Glauber dynamics of a lattice gas on the breathing pyrochlore lattice

Every site of the breathing pyrochlore lattice (each site has 3 up-tetrahedron bonds and 3 down-tetrahedron bonds) has a particle (●) or none (○). A configuration's weight has a factor 3 per up-tetrahedron bond with both ends occupied, 2 per down-tetrahedron bond with both ends occupied and 1/2 per particle. At rate 1 each site is redrawn given the rest. Bound the generator's least nonzero decay rate Δ, for all large periodic systems whose sides are multiples of 6 cells.

All bounds and ranges are rounded outwards (lower limits down, upper ones up). The percentage width comes from the printed bounds.

Dobrushin's bound. A one-site difference between two coupled copies heals at rate 1. It spreads to a neighbour no faster than its influence, the total variation by which it changes that neighbour's law. So Δ ≥ 1 − Σ influence. Throughout, outside neighbours are treated as independent, even if shared or adjacent, which only adds cases. A site's law, as one neighbour (the partner) changes, with one row for each value of its odds:
other neighbours | odds ●:○ without the partner | P(●) if the partner is ●, ○ | influence
up-tetrahedron bond (largest only):
up-tetrahedron ●●, down-tetrahedron ○○○ | 9:2 | 27/29, 9/11 | 36/319
up-tetrahedron ●○, down-tetrahedron ●●○ | 6:1 | 18/19, 6/7 | 12/133
up-tetrahedron ●○, down-tetrahedron ●○○ | 3:1 | 9/10, 3/4 | 3/20
up-tetrahedron ●○, down-tetrahedron ○○○ | 3:2 | 9/11, 3/5 | 12/55
up-tetrahedron ○○, down-tetrahedron ●●● | 4:1 | 12/13, 4/5 | 8/65
up-tetrahedron ○○, down-tetrahedron ●●○ | 2:1 | 6/7, 2/3 | 4/21
up-tetrahedron ○○, down-tetrahedron ●○○ | 1:1 | 3/4, 1/2 | 1/4
up-tetrahedron ○○, down-tetrahedron ○○○ | 1:2 | 3/5, 1/3 | 4/15
down-tetrahedron bond (largest only):
up-tetrahedron ●●○, down-tetrahedron ●○ | 9:1 | 18/19, 9/10 | 9/190
up-tetrahedron ●●○, down-tetrahedron ○○ | 9:2 | 9/10, 9/11 | 9/110
up-tetrahedron ●○○, down-tetrahedron ●● | 6:1 | 12/13, 6/7 | 6/91
up-tetrahedron ●○○, down-tetrahedron ●○ | 3:1 | 6/7, 3/4 | 3/28
up-tetrahedron ●○○, down-tetrahedron ○○ | 3:2 | 3/4, 3/5 | 3/20
up-tetrahedron ○○○, down-tetrahedron ●● | 2:1 | 4/5, 2/3 | 2/15
up-tetrahedron ○○○, down-tetrahedron ●○ | 1:1 | 2/3, 1/2 | 1/6
up-tetrahedron ○○○, down-tetrahedron ○○ | 1:2 | 1/2, 1/3 | 1/6
Here 1 − (3·4/15 + 3·1/6) is −3/10, so it fails.

Pairs. Minus the generator is a sum H of projectors hₓ = 1 − (conditional average over site x), which commute unless adjacent, so H² ≥ H + Σ{h,h′} over bonds. Also {h,h′} ≥ −c(h + h′), with c the two sites' maximal correlation given the rest. The largest distinct values:
bond | their odds without each other | joint weights | c²
up-tetrahedron | 1:2, 1:2 | [[3,2], [2,4]] | 8²/(5·6·5·6) = 16/225
down-tetrahedron | 1:1, 1:1 | [[2,1], [1,1]] | 1²/(3·2·3·2) = 1/36
So the largest c on each bond equals the largest influence, and this gains nothing on Dobrushin.

The coefficient of h may depend on the other sites, which h leaves alone. An exact check shows {h,h′} + ah + a′h′ ≥ 0 with these a, listed by the site's odds without its partner, for partner ●, ○:
up-tetrahedron bond: 36:1 → 0.11, −0.03; 18:1 → 0.14, −0.04; 9:1 → 0.19, −0.04; 9:2 → 0.26, −0.04; 12:1 → 0.15, −0.03; 6:1 → 0.21, −0.04; 3:1 → 0.28, −0.03; 3:2 → 0.4, −0.01; 4:1 → 0.22, −0.02; 2:1 → 0.35, −0.03; 1:1 → 0.48, 0.03; 1:2 → 0.71, 0.22
down-tetrahedron bond: 54:1 → 0.1, −0.04; 27:1 → 0.12, −0.04; 27:2 → 0.15, −0.05; 18:1 → 0.13, −0.04; 9:1 → 0.15, −0.04; 9:2 → 0.19, −0.04; 6:1 → 0.16, −0.03; 3:1 → 0.19, −0.02; 3:2 → 0.27, −0.02; 2:1 → 0.24, −0.02; 1:1 → 0.38, −0.02; 1:2 → 0.6, −0.01
Over its bonds, a site's a add up, for example, to −0.04 + 2·0.28 − 2·0.04 + 0.19 = 0.63 amid up-tetrahedron ●●○, down-tetrahedron ●○○; −0.04 + 2·0.4 − 3·0.04 = 0.64 amid up-tetrahedron ●●○, down-tetrahedron ○○○; −2·0.04 + 0.35 − 0.03 + 2·0.19 = 0.62 amid up-tetrahedron ●○○, down-tetrahedron ●●○; −2·0.03 + 0.48 − 2·0.02 + 0.27 = 0.65 amid up-tetrahedron ●○○, down-tetrahedron ●○○; −2·0.01 + 0.71 − 3·0.02 = 0.63 amid up-tetrahedron ●○○, down-tetrahedron ○○○; −3·0.02 + 3·0.24 = 0.66 amid up-tetrahedron ○○○, down-tetrahedron ●●●; −3·0.03 − 0.02 + 2·0.38 = 0.65 amid up-tetrahedron ○○○, down-tetrahedron ●●○; 3·0.03 − 2·0.02 + 0.6 = 0.65 amid up-tetrahedron ○○○, down-tetrahedron ●○○. The largest possible sum is 0.66, so Δ ≥ 0.34.

Clusters. A semidefinite program shares the products in H² among the bonds and the connected sets of k sites, so that each set's Σb{h,h′} + Σah is ≥ 0 for every boundary. Then Δ ≥ 1 − Σa, summed over the sets that contain a site.
k | shapes | boundary cases | Δ ≥ (each a constant) | Δ ≥ (each a depends on the neighbours) | unknowns in the latter | seconds
2 | 2 | 156 | fails (≈ −0.30) | 0.393 | 48 | 0.09
3 | 3 | 1692 | fails (≈ −0.20) | 0.579 | 185 | 3
Without the positive products of non-neighbours, k = 3 gives 0.523.

Upper bound. Δ ≤ ⟨H²⟩/⟨H⟩ for any test function. Take Σεₓuₓ, with u = 1, 0 on ●, ○ and ε of one sign. With dₓ = hₓuₓ, the ratio is 1 + 2Σ_bonds Re(ε*ε′)⟨dd′⟩/Σ_sites |ε|²⟨d²⟩. Each average lies between its extremes over all boundary conditions of a surrounding patch:
patch | ⟨d²⟩ | ⟨dd′⟩ up-tetrahedron | ⟨dd′⟩ down-tetrahedron | Δ ≤
10 sites (0.03 s) | 0.0098 to 0.0277 | −0.00189 to −0.0002 | −0.000698 to −0.000097 | 0.968
14 sites (0.04 s) | 0.0098 to 0.0236 | −0.00123 to −0.0002 | −0.000568 to −0.000097 | 0.963
20 sites (0.7 s) | 0.0099 to 0.0151 | −0.00069 to −0.000202 | −0.000418 to −0.000097 | 0.941
Per cell, the last is 1 + (−12·0.000202 − 12·0.000097)/(4·0.0151). So 0.579 ≤ Δ ≤ 0.941, a width of 38% of the upper bound.